A particle in a floor plan of 16 rectangles

· · · · A ·
· B C D E ·
F G H I J ·
K L M N O P

The columns are 4, 1, 2, 1, 2 and 2 wide, and the rows, from the top, 3, 3, 2 and 1 high. Bound the lowest eigenvalue λ of the continuum −∇² in the lettered region, with ψ = 0 on its walls. Then bound the probabilities of some well-occupied rectangles.

Bounds, including those on probabilities, are rounded outwards (lower ones down, upper ones up). Gaps and the probabilities' ranges come from the printed bounds.

Enlarging the region lowers λ, so the enclosing 12×9 box gives λ ≥ π²(1/144 + 1/81) ≥ 0.1903. Rounding it into a disc of the same area 56 also lowers it (Faber–Krahn), so λ ≥ 2.4048²π/56 ≥ 0.3244. Along a wall-to-wall chord of length ℓ, the kinetic energy is at least π²/ℓ² per unit probability. Summed over the axis-parallel chords through a point, 1/ℓ² is 1/144 + 1/81 = 25/1296 in O; 1/100 + 1/81 = 181/8100 in J; 1/144 + 1/36 = 5/144 in L, M and N; 1/100 + 1/36 = 17/450 in G, H and I; 1/81 + 1/36 = 13/324 in E; 1/36 + 1/36 = 1/18 in B, C and D; and no less in A, F, K and P. So λ ≥ 25π²/1296 ≥ 0.1903.

The inscribed 6×6 rectangle BCDEGHIJLMNO gives λ ≤ π²/18 ≤ 0.5484. A better trial state mixes the normalized ground states of two rectangles, each extended by zero: u₁ on BCDEGHIJLMNO (6×6, level 0.5484) and u₂ on FGHIJKLMNO (10×3, level 1.196). Where they overlap, (∫uᵢuⱼ, ∫∇uᵢ·∇uⱼ) is (0.439, 0.164) for u₁u₂. These are rounded to the safe side, and ψ = 10u₁ + u₂ has ∫ψ² ≥ 109.78 and ∫|∇ψ|² ≤ 59.316, so λ ≤ 0.5404.

Hersch's method gives each shared edge its own number p, and adds p∫ψ² over that edge to the energy on one side and −p∫ψ² on the other, which changes nothing in total. Each rectangle then separates into intervals with these Robin coefficients at their ends (∞ at walls), and λ is at least the lowest rectangle's level. The table gives each interval's two coefficients and its ground state, with rounded constants and coordinates measured within the rectangle, and adds up the exact levels, each rounded down.

rectangle | x ends: ground state | y ends: ground state | level ≥
A | (∞, ∞): sin(πx/2) | (−1.4, ∞): sinh(1.40(3−y)) | 2.467 − 1.959 = 0.508
B | (∞, −0.78): sin(0.795x) | (−0.44, ∞): sinh(0.337(3−y)) | 0.631 − 0.114 = 0.517
C | (0.78, 0.02): sin(0.514x + 0.58) | (−0.05, ∞): sin(0.490(3−y)) | 0.263 + 0.239 = 0.502
D | (−0.02, 0.26): cos(0.466x + 0.043) | (0.02, ∞): sin(0.536(3−y)) | 0.217 + 0.287 = 0.504
E | (−0.26, ∞): sin(0.572(2−x)) | (−0.01, 1.4): sin(0.419(3−y) + 0.29) | 0.327 + 0.175 = 0.502
F | (∞, −0.83): sinh(0.828x) | (0.76, ∞): sin(1.09(2−y)) | −0.686 + 1.187 = 0.501
G | (0.83, −0.45): sin(0.0760x + 0.091) | (0.82, 0.44): cos(0.708y − 0.86) | 0.005 + 0.500 = 0.505
H | (0.45, 0.05): cos(0.449x − 0.79) | (0.88, 0.05): sin(0.551y + 0.56) | 0.201 + 0.303 = 0.504
I | (−0.05, 0.33): cos(0.491x + 0.10) | (0.91, −0.02): sin(0.510y + 0.51) | 0.240 + 0.260 = 0.500
J | (−0.33, ∞): sin(0.488(2−x)) | (0.86, 0.01): sin(0.522y + 0.55) | 0.238 + 0.272 = 0.510
K | (∞, −0.45): sinh(0.420x) | (∞, −0.76): sin(0.828y) | −0.177 + 0.686 = 0.509
L | (0.45, −0.31): sin(0.0219x + 0.049) | (∞, −0.82): sin(0.722y) | 0.0004 + 0.520 = 0.5204
M | (0.31, 0.06): cos(0.402x − 0.66) | (∞, −0.88): sin(0.593y) | 0.161 + 0.351 = 0.512
N | (−0.06, 0.34): cos(0.487x + 0.12) | (∞, −0.91): sin(0.515y) | 0.237 + 0.265 = 0.502
O | (−0.34, 3.06): sin(0.334(2−x) + 0.11) | (∞, −0.86): sin(0.639y) | 0.111 + 0.408 = 0.519
P | (−3.06, ∞): sinh(3.06(2−x)) | (∞, ∞): sin(πy) | −9.364 + 9.869 = 0.505

Hence λ ≥ 0.500, set by I. Subdividing tightens this. Each row below uses the optimal p on its grid for the lower bound, and Rayleigh–Ritz with piecewise biquadratic functions for the upper one. Graded parts grow as 1:3:5:… from both ends.

parts per side | numbers p | functions | lower | upper | gap/upper | time
1 | 22 | 45 | 0.504 | 0.522 | 3.4% | 10 ms
2 equal | 108 | 217 | 0.5102 | 0.5187 | 1.6% | 30 ms
4 equal | 472 | 945 | 0.5138 | 0.5178 | 0.77% | 50 ms
8 equal | 1968 | 3937 | 0.5157 | 0.5175 | 0.35% | 0.3 s
8 graded | 1968 | 3937 | 0.51649 | 0.51732 | 0.16% | 0.3 s
16 graded | 8032 | 16065 | 0.51704 | 0.51728 | 0.046% | 1.5 s

The certificate's 0.500 closes 91% of the gap between Faber–Krahn's 0.3244 and the upper bound 0.51728.

Add a potential ±v where the ground state has probability P. As a trial state it gives λ(±v) ≤ λ ± vP, so with λ ≤ 0.51728, Hersch's lower bounds on λ(+v) and λ(−v) confine P.

place | v | λ(+v) ≥ | λ(−v) ≥ | proved range of P | best trial state
H | 0.05 | 0.52858 | 0.50467 | 22.6% to 25.3% | 23.9%
C | 0.05 | 0.52788 | 0.50534 | 21.2% to 23.9% | 22.5%
D | 0.1 | 0.53023 | 0.50259 | 12.9% to 14.7% | 13.8%
I | 0.1 | 0.52954 | 0.50347 | 12.2% to 13.9% | 13.0%